Bounds on the magnetization curve of the spin-1/2 Heisenberg antiferromagnet on the pendant-spin hexaboride net, J = (1/2, 1/4, 1)

Spins 1/2 sit on the infinite hexaboride net with one extra site hanging from every site. Its 3D cell has twelve sites (A1 to A6, B1 to B6), and A5(1,0,0) is A5 shifted by (1,0,0) cells. Each cell's 21 bonds form three symmetry classes:
class 1, J₁ = 1/2: A1–A2, A1–A3, A1–A4, A1–A6, A2–A3, A2–A4, A2–A5, A3–A5, A3–A6, A4–A5, A4–A6, A5–A6 (making octahedra)
class 2, J₂ = 1/4: A1–A5(1,0,0), A2–A6(0,−1,0), A3–A4(0,0,−1) (making dimers)
class 3, J₃ = 1: A1–B1, A2–B2, A3–B6, A4–B5, A5–B4, A6–B3 (to the pendant sites, making dimers)
H = Σ J Sᵢ·Sⱼ − h Σ Sᶻᵢ counts each bond once, with ħ = 1. Bound the ground-state energy per site e at every h ≥ 0, and the field h* at which all spins become polarized.

Decimal bounds and ranges are rounded outwards (lower ends down, upper ends up). Gaps come from the rounded bounds.

Let c₁, c₂, c₃ be the mean of ⟨S·S⟩ over each class, and m that of ⟨Sᶻ⟩, which by site letter is m = (1/2)m(A) + (1/2)m(B). Then e = (1/2)c₁ + (1/16)c₂ + (1/2)c₃ − hm. A piece with total spin T has Tᶻ ≤ T, so any rising line under its levels, plotted against T, is an operator inequality in Tᶻ. Averaged over the piece's symmetry copies, it holds for these means in any state. S₁, S₂, … are a piece's spins as listed, and a sum of spins shares its letter with its quantum number.

The bond A1–A2 has levels −3/4, 1/4 at T = 0, 1, so c₁ ≥ max[−3/4, 2m(A) − 3/4].
The bond A1–A5(1,0,0) likewise gives c₂ ≥ max[−3/4, 2m(A) − 3/4].
The bond A1–B1 likewise gives c₃ ≥ max[−3/4, m(A) + m(B) − 3/4].
(a) On the square pyramid {A1, A2, A6, A3, A4}, K = S₂+S₃, L = S₄+S₅ and T = S₁+K+L give S₁·K + S₁·L + K·L = (1/2)T(T+1) − (1/2)L(L+1) − (1/2)K(K+1) − 3/8. Its lowest level for each T is −2, −1/2, 2 at T = 1/2, 3/2, 5/2, and Tᶻ averages to 5m(A). So
  8c₁ ≥ max[−2, (15/2)m(A) − 11/4, (25/2)m(A) − 17/4].
(b) On the 5-site piece {A1, B1, A5(1,0,0), A2, A3}, K = S₄+S₅, L = S₂+S₃+K and T = S₁+L give 2S₁·L + S₄·S₅ = T(T+1) − L(L+1) + (1/2)K(K+1) − 3/2. Its lowest level for each T is −11/4, −11/4, 9/4 at T = 1/2, 3/2, 5/2, and Tᶻ averages to 4m(A) + m(B). So
  5c₁ + 2c₂ + 2c₃ ≥ max[−11/4, 20m(A) + 5m(B) − 41/4].

Minimizing e under these, with c₁ ≤ 1/4, c₂ ≤ 1/4, c₃ ≤ 1/4, |m(A)| ≤ 1/2 and |m(B)| ≤ 1/2, gives a broken line:
h | optimal c₁, c₂, c₃ | optimal m(A), m(B) | e ≥
0 to 7/8 | −1/4, 0, −3/4 | 1/10, −1/10 | −1/2
7/8 to 5/4 | −1/4, −7/12, −1/6 | 1/12, 1/2 | −47/192 − (7/24)h
5/4 to 35/16 | −1/4, −11/20, −3/20 | 1/10, 1/2 | −15/64 − (3/10)h
35/16 to 45/16 | −1/16, −3/20, 1/20 | 3/10, 1/2 | −1/64 − (2/5)h
above 45/16 | 1/4, 1/4, 1/4 | 1/2, 1/2 | 17/64 − (1/2)h
As e is concave in h, and its slope is at least −1/2, only the corners need proof, each by a positive combination of the inequalities:
  h = 0: e = (7/16)c₃ + (11/32)c₁ + (1/32)(5c₁ + 2c₂ + 2c₃) ≥ −21/64 − 11/128 − 11/128 = −1/2
  h = 7/8: e = (7/16)(c₃ − m(A) − m(B)) + (11/32)c₁ + (1/32)(5c₁ + 2c₂ + 2c₃) ≥ −21/64 − 11/128 − 11/128 = −1/2
  h = 5/4: e = (1/8)(−m(B)) + (1/16)(c₂ − 2m(A)) + (1/2)(c₃ − m(A) − m(B)) + (1/2)c₁ ≥ −1/16 − 3/64 − 3/8 − 1/8 = −39/64
  h = 35/16: e = (19/32)(−m(B)) + (1/16)(c₂ − 2m(A)) + (1/2)(c₃ − m(A) − m(B)) + (1/32)(16c₁ − 15m(A)) ≥ −19/64 − 3/64 − 3/8 − 11/64 = −57/64
  h = 45/16: e = (29/32)(−m(B)) + (1/16)(c₂ − 2m(A)) + (1/2)(c₃ − m(A) − m(B)) + (1/32)(16c₁ − 25m(A)) ≥ −29/64 − 3/64 − 3/8 − 17/64 = −73/64

Trial states give upper bounds. In the cone state the spins have azimuth 0° at A1, 120° at A2, 240° at A3, 240° at A4, 0° at A5, 120° at A6, 180° at B1, 300° at B2, 300° at B3, 180° at B4, 60° at B5, 60° at B6, advancing by 180°, 180° and 180° per cell along the axes, and one polar angle θ. So e ≤ −(13/64) sin²θ + (17/64) cos²θ − (1/2)h cos θ, which is least at cos θ = (8/15)h, up to 1.
State 1 has each class-3 bond at its lowest level with T = Tᶻ = 0: c₁ = 0, c₂ = 0, c₃ = −3/4 and m = 0, so e ≤ −3/8.
State 2 has all spins up: c₁ = 1/4, c₂ = 1/4, c₃ = 1/4 and m = 1/2, so e ≤ 17/64 − (1/2)h.

The pieces are added one at a time below. Gaps are relative to 0.375, the size of the trial energy at h = 0. The last column is what the inequalities allow once e is at most the trial energy, before that is rounded.
h | e ≥ from bonds | with (a) | with (b) | e ≤ | gap | m over its saturated value
0 | −0.797 | −0.547 | −0.500 | −0.375 (state 1) | 33% | ≤ 0.29
0.5 | −0.797 | −0.547 | −0.500 | −0.375 (state 1) | 33% | ≤ 0.62
1 | −0.797 | −0.547 | −0.537 | −0.375 (state 1) | 43% | ≤ 0.85
1.5 | −0.922 | −0.685 | −0.685 | −0.503 (cone) | 49% | ≤ 0.98
2 | −1.047 | −0.835 | −0.835 | −0.734 (state 2) | 27% | 0.41 to 1.00
2.5 | −1.172 | −1.016 | −1.016 | −0.984 (state 2) | 8.5% | 0.60 to 1.00

Above h = 45/16 the lower bound equals the polarized state's energy, so h* ≤ 45/16. The cone is lower than that state up to h = 15/8. Small tilts εu, with u = 4, −4, 0, 0, 4, −4, −1, 1, 1, −1, 0, 0 on A1, A2, A3, A4, A5, A6, B1, B2, B3, B4, B5, B6 and reversed with each step along the first or second axis, do better. As Σ(uᵢ − uⱼ)² is 384, 128 and 100 by class, they change a cell's energy by ε²/2 times hΣSᵢuᵢ² − ΣJSᵢSⱼ(uᵢ − uⱼ)² = 34h − 81, which is negative for h < 81/34. So 2.382 ≤ h* ≤ 2.813.